Closed-walk bounds for the Kitaev model on a modulated hyperoctagon lattice, K = (2, 3, 3, 1)

Spins 1/2, with their three Pauli matrices Γ, sit on an infinite hyperoctagon lattice with a periodic pattern of couplings. Its 3D cell has eight sites (A1 to A3, B1 to B3, C, D), and C(1,−1,0) is C shifted by (1,−1,0) cells. Each cell's twelve bonds form four symmetry classes:
class 1, K₁ = 2: A1–B1, A2–B2, A3–B3 (making dimers)
class 2, K₂ = 3: A1–C, A2–C(1,−1,0), A3–C(0,−1,1) (making three-arm stars)
class 3, K₃ = 3: A1–B2(−1,0,0), A2–B3(0,0,−1), A3–B1(0,−1,0) (making dimers)
class 4, K₄ = 1: B1–D, B2–D, B3–D (making three-arm stars)
A site uses a different Γ for each of its bonds in H = Σ K ΓᵢΓⱼ. Bound the ground-state energy per site, e, without assuming a flux sector.

Bounds are rounded outwards (lower ones down, upper ones up). Gaps come from the printed bounds.

Kitaev's mapping turns H into free Majorana fermions with conserved bond signs uᵢⱼ = −uⱼᵢ = ±1. For the best signs, e = −⟨|ε|⟩/2, averaged over the eigenvalues ε of Mᵢⱼ = iKuᵢⱼ. Row sums show |ε| ≤ 9. The moments μₙ = ⟨εⁿ⟩ count closed walks, and odd loops cancel against their reverses. Let w₁, w₂, w₃, w₄ be the mean product of iu around these loops, from −1 (π flux) to 1:
w₁: A1–B1–A3(0,1,0)–C(0,0,1)–A1(0,0,1)–B2(−1,0,1)–A2(−1,0,1)–B3(−1,0,0)–D(−1,0,0)–B2(−1,0,0), three decagons a cell
w₂: A1–B1–D–B2–A1(1,0,0)–C(1,0,0)–A2(0,1,0)–B3(0,1,−1)–A3(0,1,−1)–C, three decagons a cell
w₃: A1–B1–D–B2–A2–B3(0,0,−1)–A3(0,0,−1)–C(0,−1,0)–A2(−1,0,0)–B2(−1,0,0), three decagons a cell
w₄: A1–B1–D–B2–A2–B3(0,0,−1)–D(0,0,−1)–B1(0,0,−1)–A3(0,1,−1)–C, three decagons a cell
With ΣK² = 22 at A1, 14 at B1, 27 at C and 3 at D,
  μ₂ = 69/4
  μ₄ = 2241/4
  μ₆ = 43125/2
  μ₈ = 3575553/4
  μ₁₀ = 153976149/4 + 21870w₁ + 21870w₂ + 9720w₃ + 2430w₄
  μ₁₂ = 3389560287/2 + 2886840w₁ + 3228012w₂ + 1399680w₃ + 312012w₄
  μ₁₄ = 302830492677/4 + 251098218w₁ + 303363144w₂ + 129493728w₃ + 26549208w₄ + 10331874v
where −1 ≤ v ≤ 1 averages the twelve further loops a cell that 14 steps can trace.

Cauchy–Schwarz gives e ≥ −√μ₂/2 ≥ −2.0767. An even polynomial that touches t = |ε| from above at 5/2 and 13/2 uses more:
  1643525 + 386364t² − 7248t⁴ + 64t⁶ − 1516320t = (2t − 5)²(2t − 13)²(389 + 72t + 4t²) ≥ 0.
Averaging gives 1516320⟨|ε|⟩ ≤ 5627612 for any flux. So e ≥ −1406903/758160 > −1.8557.

For a trial sector, take u = 1 along each bond as listed, but −1 on A3–B3, A1–C and B2–D, repeated in every cell. Then w₁ = 1, w₂ = 1, w₃ = 1 and w₄ = 1, and this sector has μ₄ = 2241/4 and μ₆ = 43125/2. Hölder's inequality gives e ≤ −√(μ₂³/μ₄)/2 ≤ −1.5134, and polynomials under |ε| of degree 8, 12, 16, 20 and 32 give −1.6718, −1.7160, −1.7423, −1.7519 and −1.7691. An uncertified band sum is −1.7790.

Any even polynomial above |ε| on [0, 9] bounds e from below once every loop is given its worst flux. A linear program picks one of each degree, and Sturm's theorem checks it. The last two columns describe the uncertified optimum, and like the gap they use the loop relations.
degree | loop types | e ≥ | with loop relations | relative gap to −1.7691 | touches at t | w₁, w₂, w₃, w₄
2 | 0 | −2.0767 | −2.0767 | 17% | 4.2 | –
4 | 0 | −1.9750 | −1.9750 | 12% | 3.6, 9.0 | –
6 | 0 | −1.8540 | −1.8540 | 4.8% | 2.4, 6.3 | –
8 | 0 | −1.8410 | −1.8410 | 4.1% | 2.2, 6.1, 9.0 | –
10 | 4 | −1.8093 | −1.8093 | 2.3% | 1.6, 4.6, 6.7 | 1, 1, 1, 1
12 | 4 | −1.8050 | −1.8050 | 2.0% | 1.5, 4.4, 6.6, 9.0 | 1, 1, 1, 1
14 | 8 | −1.7969 | −1.7969 | 1.6% | 1.3, 3.9, 5.9, 6.9 | 1, 1, 1, 1
16 | 36 | −1.7956 | −1.7952 | 1.5% | 1.3, 3.8, 5.7, 6.8, 9.0 | 1, 1, 1, 1
18 | 100 | −1.7911 | −1.7890 | 1.1% | 1.1, 3.0, 4.7, 6.4, 7.0 | 1, 1, 1, 1
20 | 220 | −1.7907 | −1.7879 | 1.1% | 1.0, 2.8, 4.6, 6.4, 7.0, 9.0 | 1, 1, 1, 1
The 7455 loop relations at degree 20 are among the linear inequalities that follow when two loops' signs fix that of a third.

The best lower bound is the table's entry for degree 20 with loop relations, from a separate polynomial that isn't printed. So −1.7879 ≤ e ≤ −1.7691. The 0.0188 between the bounds is too wide for this energy argument to fix the sign of w₁, w₂ or w₃. Only w₁, w₂ and w₃ were tested in this way.